Ca¹²⁺ with a weaker or stronger exclusion principle

Ca¹²⁺ (oxygen-like calcium) has 8 electrons and a fixed nucleus, with H = Σᵢ(−½∇ᵢ² − 20/rᵢ) + W (continuum, nonrelativistic, atomic units), where W sums 1/rᵢⱼ over 28 pairs. Suppose that the electrons were fermions with g spin states: g = 2 is the real case, and g = 8 has the same lowest energy as bosons. Bound the lowest energy E(g) for g = 1, 2, 4, 6 and 8.

Bounds on energies and on their ratios are rounded outwards (lower ones down, upper ones up). Gaps and percentages come from the printed numbers.

Without W, shell n holds gn² particles at −200/n²:

g | shell populations | Σ 1/(2n²) | E(g) ≥
1 | 1, 4, 3 | 7/6 | −466.7
2 | 2, 6 | 7/4 | −700.0
4 | 4, 4 | 5/2 | −1000.0
6 | 6, 2 | 13/4 | −1300.0
8 | 8 | 4 | −1600.0

Smearing the 8 electrons to Gaussians of width s lowers their repulsion, and their difference from a screening charge (charges q shaped like exp(−r²/a²)) has a positive Coulomb energy. Dropping that square gives Onsager's inequality W ≥ Σᵢu(rᵢ) − D, with u(r) = maxₛ[Σq erf(r/√(a² + s²))/r − 1/(√(2π)s)] and D = ΣΣqq′/√(π(a² + a′²)). That leaves independent electrons, whose lowest levels we add up. This holds for every g, with g(2l + 1) places in each level of −½∇² − 20/r + u.

For g = 1, (q, a) = (1.25, 0.11), (3.36, 0.27), (3.34, 0.74) gives D ≤ 67.00 and, per electron, the lower bounds 1s −177.48, 2s −34.30, 2p³ −32.98, 3s −12.66, 3p² −12.14, so E(1) ≥ −347.66 − 67.00 ≥ −414.7. Hartree–Fock for 1s 2s 2p³ 3s 3p² gives E(1) ≤ −405.4.

For g = 2, (q, a) = (1.55, 0.076), (2.89, 0.2), (3.55, 0.38) gives D ≤ 109.11 (the unrounded sum of self-energies near 12.6, 16.7, 13.2 and cross terms near 23.6, 16.0, 27.0) and, per electron, the lower bounds 1s² −166.49, 2s² −30.13, 2p⁴ −28.02, so E(2) ≥ −505.32 − 109.11 ≥ −614.5. Hartree–Fock for 1s² 2s² 2p⁴ gives E(2) ≤ −594.5.

For g = 4, (q, a) = (1.96, 0.054), (2.12, 0.11), (3.86, 0.35) gives D ≤ 149.21 and, per electron, the lower bounds 1s⁴ −155.68, 2s⁴ −28.80, so E(4) ≥ −737.92 − 149.21 ≥ −887.2. Hartree–Fock for 1s⁴ 2s⁴ gives E(4) ≤ −850.8.

For g = 6, (q, a) = (2.25, 0.047), (3.53, 0.098), (2.17, 0.34) gives D ≤ 222.16 and, per electron, the lower bounds 1s⁶ −142.33, 2s² −26.74, so E(6) ≥ −907.46 − 222.16 ≥ −1129.7. Hartree–Fock for 1s⁶ 2s² gives E(6) ≤ −1074.2.

For g = 8, (q, a) = (1.36, 0.038), (4.3, 0.071), (2.34, 0.14) gives D ≤ 317.94 (the unrounded sum of self-energies near 19.4, 104, 15.6 and cross terms near 81.9, 24.8, 72.3) and, per electron, the lower bounds 1s⁸ −128.94, so E(8) ≥ −1031.52 − 317.94 ≥ −1349.5. Hartree–Fock for 1s⁸ gives E(8) ≤ −1271.8. By hand, 8 copies of exp(−ζr) with ζ = 20 − 5 × 7/16 = 17.8125 give −8ζ²/2 ≤ −1269.1.

Each gap, split by evaluating the steps in the determinant, against its exchange and self-interaction energy X (uncertified):

g | gap | gap/upper bound's size | smearing loss | dropped square | the rest | X | gap/X
1 | 9.3 | 2.3% | 3.6 | 5.4 | 0.3 | 19.6 | 0.47
2 | 20.0 | 3.4% | 9.6 | 10.0 | 0.4 | 25.3 | 0.79
4 | 36.4 | 4.3% | 18.3 | 17.6 | 0.5 | 29.8 | 1.2
6 | 55.5 | 5.2% | 26.9 | 27.8 | 0.8 | 37.0 | 1.5
8 | 77.7 | 6.1% | 36.5 | 40.0 | 1.2 | 43.7 | 1.8

Thomas–Fermi theory would make E proportional to g^(2/3), which ratios of the bounds can test.

g | (g/2)^(2/3) | E(g)/E(2), certified | that scaling is
1 | 0.630 | 0.659 to 0.698 | too small
4 | 1.587 | 1.384 to 1.493 | too large
6 | 2.080 | 1.748 to 1.901 | too large
8 | 2.520 | 2.069 to 2.270 | too large

So the exclusion principle costs Ca¹²⁺ between 657.3 and 755.0 hartree.